Two qubits with antisymmetric exchange, and two modes with transverse and bond coupling

With Pauli matrices X, Y, Z and untruncated oscillators a and b, in units of a's quantum,
H = 1.5(Z₁ + Z₂) + X₁Z₂ − Z₁X₂ + a†a + 0.5b†b + 0.6(X₁ − X₂)(a + a†) + 0.25(X₁Z₂ − Z₁X₂)(b + b†).
Bound the ground energy E from below, by sums of squares and by constraints on the ground state's moments.

Bounds are rounded outwards (lower ones down, upper ones up). Gaps and percentages come from the printed numbers, unless stated otherwise.

H is real. A Ritz state with up to 12 quanta gives E ≤ −4.27438828, which is S ≈ 0.669 below the uncoupled level at −3.6056. Dropping the squares A†A with A = 0.6(X₁ − X₂) + a and 0.5A†A with A = 0.5(X₁Z₂ − Z₁X₂) + b leaves −0.97 + 1.5(Z₁ + Z₂) + 0.72X₁X₂ + X₁Z₂ − Z₁X₂ + 0.25Y₁Y₂, so E ≥ −4.7043, a gap of 0.64 S.

Any other squares A†A may be dropped too, if what remains acts on the qubits alone. Letting A combine a, a†, b, b† and qubit operators of the same symmetry gives −4.2917, closing 96% of that gap. Further terms in A, the best pair first, with the runners-up in brackets:
Z₁Z₂b and Z₁Z₂b†: −4.2844, 98% closed (in their place, the pair with iX₁Y₂a would reach about −4.2848 and that with iY₁X₂a −4.2848).
iX₁Y₂a and iX₁Y₂a†: −4.2811, 98% closed (in their place, the pair with iY₁X₂a would reach about −4.2811 and that with X₁a −4.2811).
X₁Z₂a and X₁Z₂a†: −4.2789, 99% closed (in their place, the pair with iY₂a would reach about −4.2790 and that with X₁Z₂b −4.2790).
X₁Z₂b and X₁Z₂b†: −4.2774, 99% closed (in their place, the pair with X₁b would reach about −4.2775 and that with iY₂a −4.2777).
iY₂b and iY₂b†: −4.27522, 99.8% closed (in their place, the pair with iX₁Y₂b would reach about −4.27586 and that with Y₁Y₂b −4.27600).

Pruned and rounded, such a certificate is H = R + Σ Qᵢⱼvᵢ†vⱼ, with Q positive semidefinite and given by its lower triangle:
v = (X₁, iY₁, X₂, iY₂, X₁X₂, iX₁Y₂, iY₁X₂, a, a†, Z₁Z₂b, Z₁Z₂b†),
Q = [0.522; −0.178, 0.318; −0.301, 0.028, 0.522; 0.028, −0.216, −0.178, 0.318; 0.205, 0.369, −0.205, −0.369, 1.372; −0.026, −0.098, −0.065, 0.16, −0.464, 0.209; 0.065, −0.16, 0.026, 0.098, −0.464, 0.17, 0.209; 0.577, −0.092, −0.577, 0.092, 0.216, 0.081, 0.081, 0.933; 0.023, −0.092, −0.023, 0.092, −0.216, 0.081, 0.081, 0, 0.067; −0.041, 0.236, 0.041, −0.236, 0.07, 0.025, 0.025, 0.017, 0.004, 0.468; −0.041, 0.014, 0.041, −0.014, −0.07, 0.025, 0.025, −0.004, −0.017, 0, 0.032].
Expanding reproduces H's terms with oscillators, for example:
X₁a: 0.577 + 0.023 = 0.6
X₂a: −0.577 − 0.023 = −0.6
X₁Z₂b: 0.236 + 0.014 = 0.25
Z₁X₂b: −0.236 − 0.014 = −0.25
a†a: 0.933 + 0.067 = 1
b†b: 0.468 + 0.032 = 0.5
iY₁a: 0.092 − 0.092 = 0
iY₂a: −0.092 + 0.092 = 0
X₁X₂a: 0.216 − 0.216 = 0
iX₁Y₂a: −0.081 + 0.081 = 0
What remains is R = −3.569 + 0.09(X₁ − X₂) + 0.216(Z₁ + Z₂) + 0.602X₁X₂ + 0.132(X₁Z₂ − Z₁X₂) + 0.432Y₁Y₂ − 0.34Z₁Z₂, whose lowest eigenvalue gives E ≥ −4.374. This short version closes 77% of the first gap.

Allowing every A that is linear in the oscillators is the same as minimizing ⟨H⟩ over moments of degree 2 with all ⟨A†A⟩ ≥ 0, and gives −4.274406. An eigenstate also has ⟨[H, O]⟩ = 0, which that optimum violates. Of the most violated cases, these four gain most, with shares from unrounded bounds:
[H, Z₁Z₂b] = −0.25i(Y₁ − Y₂) − 2i(Y₁b − Y₂b) − 0.5Z₁Z₂b − 0.5i(Y₁b² + Y₁b†b − Y₂b² − Y₂b†b) − 1.2i(Y₁Z₂ab + Y₁Z₂a†b − Z₁Y₂ab − Z₁Y₂a†b) has the mean −0.0011. Imposed alone, it closes 1.0% of what is left.
[H, Z₁b] = 0.25X₂ − 0.25iY₁Z₂ − 0.5Z₁b − 2iY₁Z₂b − 1.2i(Y₁ab + Y₁a†b) − 0.5i(Y₁Z₂b² + Y₁Z₂b†b) has the mean 6.1e-4. Imposed alone, it closes under 1% of what is left.
[H, Z₂b] = −0.25X₁ + 0.25iZ₁Y₂ − 0.5Z₂b + 2iZ₁Y₂b + 1.2i(Y₂ab + Y₂a†b) + 0.5i(Z₁Y₂b² + Z₁Y₂b†b) has the mean 6.1e-4. Imposed alone, it closes under 1% of what is left.
[H, X₁X₂b] = −0.25i(Y₁ − Y₂) − 2i(Y₁b − Y₂b) − 0.5X₁X₂b + 3i(X₁Y₂b + Y₁X₂b) − 0.5i(Y₁b² + Y₁b†b − Y₂b² − Y₂b†b) has the mean −8.2e-4. Imposed alone, it closes under 1% of what is left.
A ground state has ⟨O†[H, O]⟩ ≥ 0 as well, since O cannot lower its energy. The cases that limit the fourth moments are
O = a²: ⟨1.2(X₁a†²a − X₂a†²a) + 2a†²a²⟩ ≤ 0.
O = ab: ⟨0.6(X₁a†b†b − X₂a†b†b) + 0.25(X₁Z₂a†b†a − Z₁X₂a†b†a) + 1.5a†b†ab⟩ ≤ 0.
O = b²: ⟨0.5(X₁Z₂b†²b − Z₁X₂b†²b) + b†²b²⟩ ≤ 0.

In the table O runs over the products whose commutator fits the degree, and ⟨Oᵢ†[H, Oⱼ]⟩ is a positive matrix. A row keeps the bound from a subset of its constraints if that came out higher.
constraints | moments | lower bound | gap/S | time
degree 2: squares | 125 | −4.274406 | 2.6e-5 | 20 ms
and [H, O] | 125 | −4.2743956 | 1.1e-5 | 30 ms
and O†[H, O] | 125 | −4.2743956 | 1.1e-5 | 60 ms
degree 4: squares alone | 571 | −4.274406 | 2.6e-5 | 0.6 s
and O†[H, O] for O = a², ab, b² | 571 | −4.2743922 | 5.9e-6 | 0.6 s
and [H, O] | 571 | −4.2743904 | 3.2e-6 | 0.6 s
and O†[H, O] | 571 | −4.27438860* | 4.8e-7 | 2 s
*Proved, but the solver was too inaccurate to tell whether these constraints give more.
Squares of degree 4 alone gain nothing, as their quartic terms cannot cancel. The solver's residuals are bounded with the ground state's ‖aᵏψ‖ ≤ 1.2ᵏ and ‖bᵏψ‖ ≤ 1, which follow from taking those powers for O. Maximizing ⟨H⟩ under the last row's constraints gives E ≤ −4.2743880 with no trial state.

With ⟨H⟩ held below the Ritz bound, the sixth row encloses these moments of the equal mixture of ground states:
moment | first row's optimum (uncertified) | proved
⟨Z₁⟩ | −0.709 | [−0.7090, −0.7089]
⟨Z₂⟩ | −0.709 | [−0.7090, −0.7089]
⟨X₁Z₂⟩ | −0.659 | [−0.6595, −0.6594]
⟨Z₁X₂⟩ | 0.659 | [0.6594, 0.6595]
⟨X₁a⟩ | −0.464 | [−0.4638, −0.4637]
⟨X₂a⟩ | 0.464 | [0.4637, 0.4638]
⟨X₁Z₂b⟩ | −0.454 | [−0.4543, −0.4542]
⟨Z₁X₂b⟩ | 0.454 | [0.4542, 0.4543]
⟨a²⟩ | 0.557 | [0.5564, 0.5565]